The 3dσ level of BLi⁷⁺ at R = 2.5 bohr

An electron in ℝ³ has H = −½Δ − 5/r_A − 3/r_B in atomic units, with A and B fixed 2.5 apart. In ξ = (r_A+r_B)/2.5 and η = (r_B−r_A)/2.5, 3dσ has axial angular momentum m = 0, no node in ξ and 2 nodes in η. We enclose the 3dσ eigenvalue E.

Bounds are rounded outwards (lower ones down, upper ones up). Gaps and percentages come from the printed numbers, unless stated otherwise.

At R = 0 the level is the 3d state of charge 8, at −32/9. 1sσ, 2pσ and 3dσ never cross, so at large R they end at −25/2 (n = 1 on A), −9/2 (n = 1 on B) and −25/8 (n = 2 on A), 3dσ with parabolic numbers n₁ = 0, n₂ = 1. The multipole series −25/8 − 3/R − 9/(5R²) − 18/(25R³) estimates −4.6591, without proof.

With E = −(8/25)p², 2r_Ar_B(H−E) splits into
X = −∂(ξ²−1)∂ + p²(ξ²−1) − 20ξ on ξ > 1 and Y = −∂(1−η²)∂ + p²(1−η²) − 5η on |η| < 1.
Let α be X's lowest eigenvalue, and β Y's third. Both grow with p, and they cancel at the p of 3dσ. So any p and λ with α ≥ λ ≥ −β prove E ≥ −(8/25)p², and the reverse inequalities prove the reverse.

For a lower bound take p = 3.83 and λ = −14.2, and put ν = 20/2p = 1000/383 and x = 7.66(ξ−1). Expand in Laguerre functions, f = e^(−x/2) Σ cₖLₖ(x). X is the diagonal 15.32(k+1/2) − ν(ν−1) − 20, plus D†D with D = x d/dx + x/2 − 617/383. D†D is a sum of squares that link neighbouring k. Dropping the squares that reach k ≥ 2 can only lower X + 14.2. It leaves a diagonal tail ≥ 28.2 and this form, exact in the proof and rounded here:
−2.346c₀² + 12.97c₁² + (1.611c₀ + c₁)².
Gaussian elimination, here and below on the exact form, gives the pivots 0.249 (c₀), 3.55 (c₁). Each negative one counts an eigenvalue under λ, and with no negative pivot, α ≥ −14.2.

On series Σ (2l+1)uₗPₗ(η) of Legendre polynomials, Y − 14.2 has the form Σ [(2l+1)(l²+l−19.2)uₗ² + 5(l+1)(uₗ−uₗ₊₁)² + 14.6689(l+1)(l+2)(uₗ−uₗ₊₂)²/(2l+3)]. Dropping the squares that reach l ≥ 8 leaves a tail ≥ 52.8 and this symmetric 8×8 band matrix:
l | diagonal | to l+1 | to l+2 | pivot
0 | −4.421 | −5 | −9.779 | −4.42
1 | −19.00 | −10 | −17.60 | −13.3
2 | −6.074 | −15 | −25.15 | 15.6
3 | 34.80 | −20 | −32.60 | 40.8
4 | 117.4 | −25 | −40.01 | 24.3
5 | 253.8 | −30 | −47.39 | 69.4
6 | 401.4 | −35 | – | 84.0
7 | 634.4 | – | – | 416
With 2 negative pivots, β ≥ 14.2 and E ≥ −(8/25)(3.83)² ≥ −4.695.

For an upper bound keep every square, but set the coefficients with k ≥ 2 or l ≥ 8 to zero, which can only raise α and β. At p = 3.8, λ = −14.1 and ν = 50/19, X + 14.1 gives
−2.594c₀² + 12.61c₁² + (1.632c₀ + c₁)² + (0.6316c₁)²,
which is about −0.58 at (c₀, c₁) = (5, −1), so α < −14.1. Y − 14.1 gives Σ [(2l+1)(l²+l−19.1)uₗ² + 5(l+1)(uₗ−uₗ₊₁)² + 14.44(l+1)(l+2)(uₗ−uₗ₊₂)²/(2l+3)]:
l | diagonal | to l+1 | to l+2 | pivot
0 | −4.473 | −5 | −9.627 | −4.47
1 | −18.97 | −10 | −17.33 | −13.4
2 | −6.119 | −15 | −24.75 | 14.6
3 | 34.72 | −20 | −32.09 | 39.7
4 | 117.2 | −25 | −39.38 | 19.7
5 | 253.6 | −30 | −46.65 | 26.0
6 | 456.0 | −35 | – | −560
7 | 736.3 | – | – | 830
With 3 negative pivots, β < 14.1 and E < −4.620.

Keeping N Laguerre and L Legendre terms, and tuning p, gives these bounds on E. The spreads are the distances between the two bounds on α, and on β, at the true p.
N | L | α spread | β spread | lower | upper | gap/(−E) | time
0 | 0 | – | – | −29.1 | none | – | 6 ms
2 | 4 | 0.005 | 3 | −5.39 | −4.32 | 23% | 7 ms
2 | 6 | 0.005 | 0.6 | −4.86 | −4.65 | 4.5% | 7 ms
2 | 8 | 0.005 | 0.008 | −4.6714 | −4.6673 | 0.088% | 7 ms
3 | 10 | 3×10⁻⁶ | 3×10⁻⁵ | −4.667700 | −4.667689 | 0.00024% | 8 ms
3 | 12 | 3×10⁻⁶ | 5×10⁻⁸ | −4.66769085 | −4.66768997 | 1.9×10⁻⁵% | 10 ms
4 | 12 | 2×10⁻⁸ | 5×10⁻⁸ | −4.667690134 | −4.667690114 | 4.3×10⁻⁷% | 10 ms
The first row, with no squares, solves 2p + 10/p − 100/p² = 19. With long cuts but one whole group of squares omitted, the bound is −15.3 without p²(1−η²) (228% too low), −5.87 without 5(1−η) (26% too low) and −5.30 without D†D (14% too low). The estimate −4.6591 was 0.18% too high.

Uncertified, the eigenfunctions of X and Y for 3dσ have ⟨ξ⟩ = 1.164, ⟨ξ²⟩ = 1.381, ⟨η⟩ = 0.348 and ⟨η²⟩ = 0.356. So ⟨1/r_A⟩ = (4/5)(1.164 + 0.348)/(1.381 − 0.356) = 1.18, ⟨1/r_B⟩ = (4/5)(1.164 − 0.348)/(1.381 − 0.356) = 0.637. Their unrounded values give ⟨−½Δ⟩ = 3.14 and, by the virial theorem, dE/dR = 0.61.

Going through the united atom's n = 3 shell, cuts that reach a gap of 0.01% before rounding give:
level | ξ, η nodes | p | N | L | E
3sσ | 2, 0 | 2.6 | 4 | 7 | [−2.0996, −2.0995]
3pσ | 1, 1 | 2.9 | 4 | 7 | [−2.6735, −2.6732]
3pπ | 1, 0 | 2.7 | 4 | 6 | [−2.2487, −2.2483]
3dσ | 0, 2 | 3.8 | 3 | 9 | [−4.6679, −4.6676]
3dπ | 0, 1 | 3.1 | 3 | 7 | [−3.0701, −3.0698]
3dδ | 0, 0 | 2.8 | 3 | 6 | [−2.4604, −2.4602]
This proves 3dσ < 3dπ < 3pσ < 3dδ < 3pπ < 3sσ.